Bounds on the magnetization curve of the mixed-spin (1/2, 1) Heisenberg antiferromagnet on a partly bond-decorated trellis lattice, J = (1, 1/4, 1/2)

Spins 1/2 (A sites) and 1 (B sites) sit on the infinite trellis lattice with an extra site on each bond of one kind. Its 2D cell has four sites (A1, A2, B1, B2), and A1(1,0) is A1 shifted by (1,0) cells. Each cell's seven bonds form three symmetry classes:
class 1, J₁ = 1: A1–A1(1,0), A2–A2(1,0) (original bonds, making chains)
class 2, J₂ = 1/4: A1–B1, A1–B2, A2–B1(−1,0), A2–B2 (making chains)
class 3, J₃ = 1/2: A1–A2(0,1) (original bonds, making dimers)
H = Σ J Sᵢ·Sⱼ − h Σ Sᶻᵢ counts each bond once, with ħ = 1. Bound the ground-state energy per site e at every h ≥ 0, and the field h* at which all spins become polarized.

Decimal bounds and ranges are rounded outwards (lower ends down, upper ends up), the cone's coefficient of sin²θ up and its highest h down. Gaps and the trial energy's size come from the rounded bounds.

Let c₁, c₂, c₃ be the mean of ⟨S·S⟩ over each class, and m that of ⟨Sᶻ⟩, which by site letter is m = (1/2)m(A) + (1/2)m(B). Then e = (1/2)c₁ + (1/4)c₂ + (1/8)c₃ − hm. A piece with total spin T has Tᶻ ≤ T, so any rising line under its levels, plotted against T, is an operator inequality in Tᶻ. Averaged over the piece's symmetry copies, it holds for these means in any state. S₁, S₂, … are a piece's spins as listed, and a sum of spins shares its letter with its quantum number.

The bond A1–A1(1,0) has levels −3/4, 1/4 at T = 0, 1, so c₁ ≥ max[−3/4, 2m(A) − 3/4].
The bond A1–B1 has levels −1, 1/2 at T = 1/2, 3/2, so c₂ ≥ max[−1, (3/2)m(A) + (3/2)m(B) − 7/4].
The bond A1–A2(0,1) likewise gives c₃ ≥ max[−3/4, 2m(A) − 3/4].
(a) On the three-arm star {A1, A1(1,0), A1(−1,0), A2(0,1)}, K = S₂+S₃+S₄ and T = S₁+K give S₁·K = (1/2)T(T+1) − (1/2)K(K+1) − 3/8. Its lowest level for each T is −3/4, −5/4, 3/4 at T = 0, 1, 2, and Tᶻ averages to 4m(A). So
  2c₁ + c₃ ≥ max[−5/4, 8m(A) − 13/4].
(b) On the three-arm star {A1, A1(1,0), A1(−1,0), B1}, K = S₂+S₃+S₄ and T = S₁+K give S₁·K = (1/2)T(T+1) − (1/2)K(K+1) − 3/8. Its lowest level for each T is −1, −3/2, 1 at T = 1/2, 3/2, 5/2, and Tᶻ averages to 3m(A) + m(B). So
  2c₁ + c₂ ≥ max[−3/2, (15/2)m(A) + (5/2)m(B) − 21/4].
(c) On the two-arm star {A1, B1, B2}, K = S₂+S₃ and T = S₁+K give S₁·K = (1/2)T(T+1) − (1/2)K(K+1) − 3/8. Its lowest level for each T is −1, −3/2, 1 at T = 1/2, 3/2, 5/2, and Tᶻ averages to m(A) + 2m(B). So
  2c₂ ≥ max[−3/2, (5/2)m(A) + 5m(B) − 21/4].

Minimizing e under these, with c₁ ≤ 1/4, c₂ ≤ 1/2, c₃ ≤ 1/4, |m(A)| ≤ 1/2 and |m(B)| ≤ 1, gives a broken line:
h | optimal c₁, c₂, c₃ | optimal m(A), m(B) | e ≥
0 to 3/8 | −3/8, −3/4, −1/2 | 1/8, 13/24 | −7/16 − (1/3)h
3/8 to 10/11 | −113/188, −14/47, −9/188 | 7/94, 42/47 | −573/1504 − (91/188)h
10/11 to 13/8 | −59/84, −2/21, 13/84 | 1/42, 1 | −239/672 − (43/84)h
13/8 to 25/8 | −5/12, 1/12, −5/12 | 1/6, 1 | −23/96 − (7/12)h
above 25/8 | 1/4, 1/2, 1/4 | 1/2, 1 | 9/32 − (3/4)h
As e is concave in h, and its slope is at least −3/4, only the corners need proof, each by a positive combination of the inequalities:
  h = 0: e = (1/8)(2c₁ + c₃) + (1/8)(2c₁ + c₂) + (1/8)c₂ ≥ −5/32 − 3/16 − 3/32 = −7/16
  h = 3/8: e = (1/16)(2c₂ − 3m(A) − 3m(B)) + (1/8)(2c₁ + c₃) + (1/8)(2c₁ + c₂) ≥ −7/32 − 5/32 − 3/16 = −9/16
  h = 10/11: e = (5/44)(c₁ − 2m(A)) + (1/8)(2c₁ + c₃) + (3/44)(2c₁ + c₂) + (1/22)(4c₂ − 5m(A) − 10m(B)) ≥ −15/176 − 5/32 − 9/88 − 21/44 = −289/352
  h = 13/8: e = (3/16)(−m(B)) + (1/4)(c₁ − 2m(A)) + (1/8)(2c₁ + c₃) + (1/16)(4c₂ − 5m(A) − 10m(B)) ≥ −3/16 − 3/16 − 5/32 − 21/32 = −19/16
  h = 25/8: e = (15/16)(−m(B)) + (1/2)(c₁ − 2m(A)) + (1/8)(c₃ − 2m(A)) + (1/16)(4c₂ − 5m(A) − 10m(B)) ≥ −15/16 − 3/8 − 3/32 − 21/32 = −33/16

Trial states give upper bounds. In the cone state the spins have azimuth 0° at A1, 80° at A2, 135° at B1, 220° at B2, advancing by 190° and 100° per cell along the axes, and one polar angle θ. So e ≤ −0.2464 sin²θ + (9/32) cos²θ − (3/4)h cos θ, which is least at cos θ ≈ 0.7107 h, up to 1.
State 1 has each class-3 bond at its lowest level with T = Tᶻ = 0, and the other spins up: c₁ = 0, c₂ = 0, c₃ = −3/4 and m = 1/2, so e ≤ −3/32 − (1/2)h.
State 2 has all spins up: c₁ = 1/4, c₂ = 1/2, c₃ = 1/4 and m = 3/4, so e ≤ 9/32 − (3/4)h.

The pieces are added one at a time below. Gaps are relative to 0.246, the size of the trial energy at h = 0. The last column is what the inequalities allow once e is at most the trial energy, before that is rounded.
h | e ≥ from bonds | with (a) | with (b) | with (c) | e ≤ | gap | m over its saturated value
0 | −0.719 | −0.594 | −0.469 | −0.438 | −0.246 (cone) | 78% | ≤ 0.78
0.5 | −0.844 | −0.719 | −0.628 | −0.624 | −0.343 (state 1) | 114% | ≤ 0.88
1 | −1.032 | −0.907 | −0.890 | −0.868 | −0.593 (state 1) | 112% | 0.20 to 0.93
1.5 | −1.282 | −1.157 | −1.151 | −1.124 | −0.843 (state 2) | 114% | 0.36 to 1.00
2 | −1.532 | −1.428 | −1.428 | −1.407 | −1.218 (state 2) | 77% | 0.53 to 1.00
2.5 | −1.782 | −1.719 | −1.719 | −1.698 | −1.593 (state 2) | 43% | 0.64 to 1.00
3 | −2.032 | −2.011 | −2.011 | −1.990 | −1.968 (state 2) | 8.9% | 0.75 to 1.00

Above h = 25/8 the lower bound equals the polarized state's energy, so h* ≤ 25/8. The cone is lower than that state up to h = 1.407. Small tilts εu, with u = −9, 9, 1, 0 on A1, A2, B1, B2 and reversed with each step along the first axis, do better. As Σ(uᵢ − uⱼ)² is 648, 362 and 324 by class, they change a cell's energy by ε²/2 times hΣSᵢuᵢ² − ΣJSᵢSⱼ(uᵢ − uⱼ)² = 82h − 991/4, which is negative for h < 991/328. So 3.021 ≤ h* ≤ 3.125.